Building Bazley's bound for ¹A₁′, ³A₂″ and ³E′ in two electrons on six charges 3/2 (triangular prism, R = 1.5 bohr)

Two electrons move in the continuum around fixed point charges: a right triangular prism with every edge R has X(1), X(2) and X(3) at its base, and X(4), X(5) and X(6) above them in that order, where R = 1.5. In atomic units Ĥ = h₁ + h₂ + 1/r₁₂, with h = −∇²/2 − (3/2)/r_X(1) − (3/2)/r_X(2) − (3/2)/r_X(3) − (3/2)/r_X(4) − (3/2)/r_X(5) − (3/2)/r_X(6). Energies omit the Coulomb energy among the centres, 9·(9/4)/1.5 + 6·(9/4)/2.1213 ≈ 19.864. The point group is D3h, with X(1) at (0.87, 0, −0.75) and the others placed by symmetry. In each of the sectors ¹A₁′ (totally symmetric), ³A₂″ (transforming like z) and ³E′ (transforming like x), the levels are E₀ ≤ E₁ ≤ …, with each multiplet counted once. Which configurations carry the lower bound on E₀?

Bounds are rounded outwards (lower ones down, upper ones up). Gaps and percentages come from the printed numbers.

The states of h below −1.97 are counted by the eigenvalues above 1 of its Birman–Schwinger kernel. Expanding that in 1224 Sturmians, with a bound on the rest, shows that eigenvalue number 27 is at most 0.949, so there are only 26: 6×a₁′ + 3×a₂″ + 5×e′ + 3×e″ + a₂′. Gaussian orbitals |i⟩ approximate those, and 2×a₁′ + e′ more, marked °, allow for correlation. Bounds on their residuals prove h ≥ Σ eᵢ|i⟩⟨i| − 1.97(1 − P), where P projects on all 30. These are the main ones used below, with their radius about the centre of charge and their e:

orbital | √⟨r²⟩ | e
1a₁′ | 1.07 | −6.536
1a₂″ | 1.30 | −5.468
1e′ | 1.33 | −5.199
1e″ | 1.51 | −4.214
2a₁′ | 1.8 | −3.678
3a₁′ | 1.8 | −3.483
2e′ | 1.7 | −3.464
2a₂″ | 2.4 | −2.881
3e′ | 2.5 | −2.770
4a₁′ | 2.5 | −2.401
5a₁′ | 3.0 | −2.217
7a₁′° | 2.6 | −1.315

Without repulsion a configuration has its bare energy, the sum of its e. A state with an electron outside P is only known to lie above −6.536 − 1.97 = −8.506, a ceiling on every bound from these orbitals. Bazley's projection restores part of the repulsion: by Cauchy–Schwarz, 1/r₁₂ is at least the operator that is (Q r₁₂ Q)⁻¹ on a set Q of configurations and 0 elsewhere, so that replacement lowers every level. A bound is set either by an eigenvalue of the matrix inside Q or by something left outside. Q starts from the lowest configuration. Each later step adds the lowest one outside if that holds the bound down, and otherwise the one that gains most at that step. The first few give a certificate: with their bare energies D on a diagonal and a rounded matrix M ≥ Q r₁₂ Q, completing squares in D + M⁻¹ − x leaves as many negative ones as there are eigenvalues below x. That is done with the exact M⁻¹ and shown rounded, without terms under 0.0005, and rounding M and x can leave it a little below the table's row for the same configurations. The conclusions use each table's last row, and not these short certificates.

¹A₁′ has 8·9/2 (a₁′⊗a₁′) + 3·4/2 (a₂″⊗a₂″) + 6·7/2 (e′⊗e′) + 3·4/2 (e″⊗e″) + 1·2/2 (a₂′⊗a₂′) = 70 configurations. From above, 64 correlated Gaussians give −12.2365, which leaves 0.8355 to recover from bare (1a₁′)².

added to Q | its bare energy | bound set by | E₀ ≥ | recovered
(1a₁′)² | −6.536 − 6.536 = −13.072 | Q's matrix | −12.360 | 85.2%
1a₁′ 2a₁′ | −6.536 − 3.678 = −10.214 | Q's matrix | −12.335 | 88.2%
(1e′)² | −5.199 − 5.199 = −10.398 | Q's matrix | −12.313 | 90.8%
(1a₂″)² | −5.468 − 5.468 = −10.936 | Q's matrix | −12.298 | 92.6%
1a₁′ 3a₁′ | −6.536 − 3.483 = −10.019 | Q's matrix | −12.294 | 93.1%
1e′ 3e′ | −5.199 − 2.770 = −7.969 | Q's matrix | −12.290 | 93.6%
(1e″)² | −4.214 − 4.214 = −8.428 | Q's matrix | −12.287 | 94.0%
all 70 |  | Q's matrix | −12.267 | 96.3%

For the first three, with x = −12.314:

rows of M | rows of M⁻¹, to four decimals | diagonal of D + M⁻¹ − x
1.404  −0.331  −0.310 | 0.7730  0.1283  0.1381 | 0.0150
−0.331  1.869  0.116 | 0.1283  0.5587  −0.0154 | 2.6587
−0.310  0.116  1.627 | 0.1381  −0.0154  0.6420 | 2.5580

The quadratic form is about 2.659(v₂ + 0.048v₁ − 0.006v₃)² + 2.558(v₃ + 0.054v₁)² + 0.0013v₁². Outside Q nothing is below (1a₂″)² at −10.936, so E₀ ≥ −12.314, against the table's −12.313.

³A₂″ has 8·3 (a₁′⊗a₂″) + 6·3 (e′⊗e″) = 42 configurations. From above, 64 correlated Gaussians give −11.4095, which leaves 0.5945 to recover from bare 1a₁′ 1a₂″.

added to Q | its bare energy | bound set by | E₀ ≥ | recovered
1a₁′ 1a₂″ | −6.536 − 5.468 = −12.004 | Q's matrix | −11.462 | 91.2%
1a₂″ 2a₁′ | −5.468 − 3.678 = −9.146 | Q's matrix | −11.443 | 94.4%
1e′ 1e″ | −5.199 − 4.214 = −9.413 | Q's matrix | −11.436 | 95.5%
1a₁′ 2a₂″ | −6.536 − 2.881 = −9.417 | Q's matrix | −11.432 | 96.2%
1a₂″ 5a₁′ | −5.468 − 2.217 = −7.685 | Q's matrix | −11.430 | 96.6%
2a₁′ 2a₂″ | −3.678 − 2.881 = −6.559 | Q's matrix | −11.428 | 96.9%
1a₂″ 7a₁′° | −5.468 − 1.315 = −6.783 | Q's matrix | −11.427 | 97.1%
all 42 |  | Q's matrix | −11.423 | 97.7%

For the first three, with x = −11.437:

rows of M | rows of M⁻¹, to four decimals | diagonal of D + M⁻¹ − x
1.845  −0.405  −0.249 | 0.5739  0.1041  0.0673 | 0.0069
−0.405  2.199  0.052 | 0.1041  0.4739  0.0006 | 2.7649
−0.249  0.052  2.043 | 0.0673  0.0006  0.4977 | 2.5217

The quadratic form is about 2.765(v₂ + 0.038v₁)² + 2.522(v₃ + 0.027v₁)² + 0.0012v₁². Outside Q nothing is below 1a₁′ 2a₂″ at −9.417, so E₀ ≥ −11.437, against the table's −11.436.

³E′ has 8·6 (a₁′⊗e′) + 3·3 (a₂″⊗e″) + 6·5/2 (e′⊗e′) + 6·1 (e′⊗a₂′) + 3·2/2 (e″⊗e″) = 81 configurations. From above, 64 correlated Gaussians give −11.1262, which leaves 0.6088 to recover from bare 1a₁′ 1e′.

added to Q | its bare energy | bound set by | E₀ ≥ | recovered
1a₁′ 1e′ | −6.536 − 5.199 = −11.735 | Q's matrix | −11.182 | 90.8%
1e′ 2a₁′ | −5.199 − 3.678 = −8.877 | Q's matrix | −11.173 | 92.3%
1e′ 2e′ | −5.199 − 3.464 = −8.663 | Q's matrix | −11.168 | 93.1%
1a₂″ 1e″ | −5.468 − 4.214 = −9.682 | Q's matrix | −11.162 | 94.1%
1e′ 3a₁′ | −5.199 − 3.483 = −8.682 | Q's matrix | −11.157 | 94.9%
1a₁′ 3e′ | −6.536 − 2.770 = −9.306 | Q's matrix | −11.152 | 95.8%
1e′ 4a₁′ | −5.199 − 2.401 = −7.600 | Q's matrix | −11.151 | 95.9%
all 81 |  | Q's matrix | −11.142 | 97.4%

For the first three, with x = −11.168:

rows of M | rows of M⁻¹, to four decimals | diagonal of D + M⁻¹ − x
1.808  −0.265  −0.217 | 0.5705  0.0707  0.0585 | 0.0035
−0.265  2.089  0.059 | 0.0707  0.4879  −0.0066 | 2.7789
−0.217  0.059  2.045 | 0.0585  −0.0066  0.4954 | 3.0004

The quadratic form is about 3.000(v₃ + 0.019v₁ − 0.002v₂)² + 2.779(v₂ + 0.025v₁)² + 0.0005v₁². Outside Q nothing is below 1a₁′ 2e′ at −10.000, so E₀ ≥ −11.168.

Taking out of the full Q every configuration with an orbital of one symmetry lowers the bounds by:

orbitals | ¹A₁′ | ³A₂″ | ³E′
a₁′ | 0.805 (to bare (1a₁′)²) | 0.581 (to bare 1a₁′ 1a₂″) | 0.593 (to bare 1a₁′ 1e′)
e′ | 0.032 | 0.009 | 0.593 (to bare 1a₁′ 1e′)
a₂″ | 0.021 | 0.581 (to bare 1a₁′ 1a₂″) | 0.007
e″ | 0.004 | 0.009 | 0.007
a₂′ | under 0.001 | unused | under 0.001

The full bounds took 38 s. In the vector that attains each (uncertified), the slack comes from the projected repulsion and from replacing h by e. Those two parts reach from the unrounded bound up to that vector's own true energy, and so need not add up to the gap to the Gaussians' upper bound. That gap is also given relative to the ionization energy (the ion's ground energy, from a separate trial function, less this level's upper bound: −6.536 + 12.236 = 5.700 for ¹A₁′, −6.536 + 11.409 = 4.873 for ³A₂″, −6.536 + 11.126 = 4.590 for ³E′).

sector | leading weights | true − projected repulsion | ⟨h₁ + h₂⟩ − bare | gap
¹A₁′ | (1a₁′)² 0.986, (1a₂″)² 0.0051, (1e′)² 0.0041 | 0.8056 − 0.7682 = 0.0374 | 0.0009 | 0.0305 (0.54%)
³A₂″ | 1a₁′ 1a₂″ 0.996, 1a₂″ 2a₁′ 0.0018, 1e′ 1e″ 0.00083 | 0.5855 − 0.5722 = 0.0133 | 0.0012 | 0.0135 (0.28%)
³E′ | 1a₁′ 1e′ 0.996, 1a₂″ 1e″ 0.0012, 1e′ 2a₁′ 0.00078 | 0.5988 − 0.5836 = 0.0152 | 0.0019 | 0.0158 (0.34%)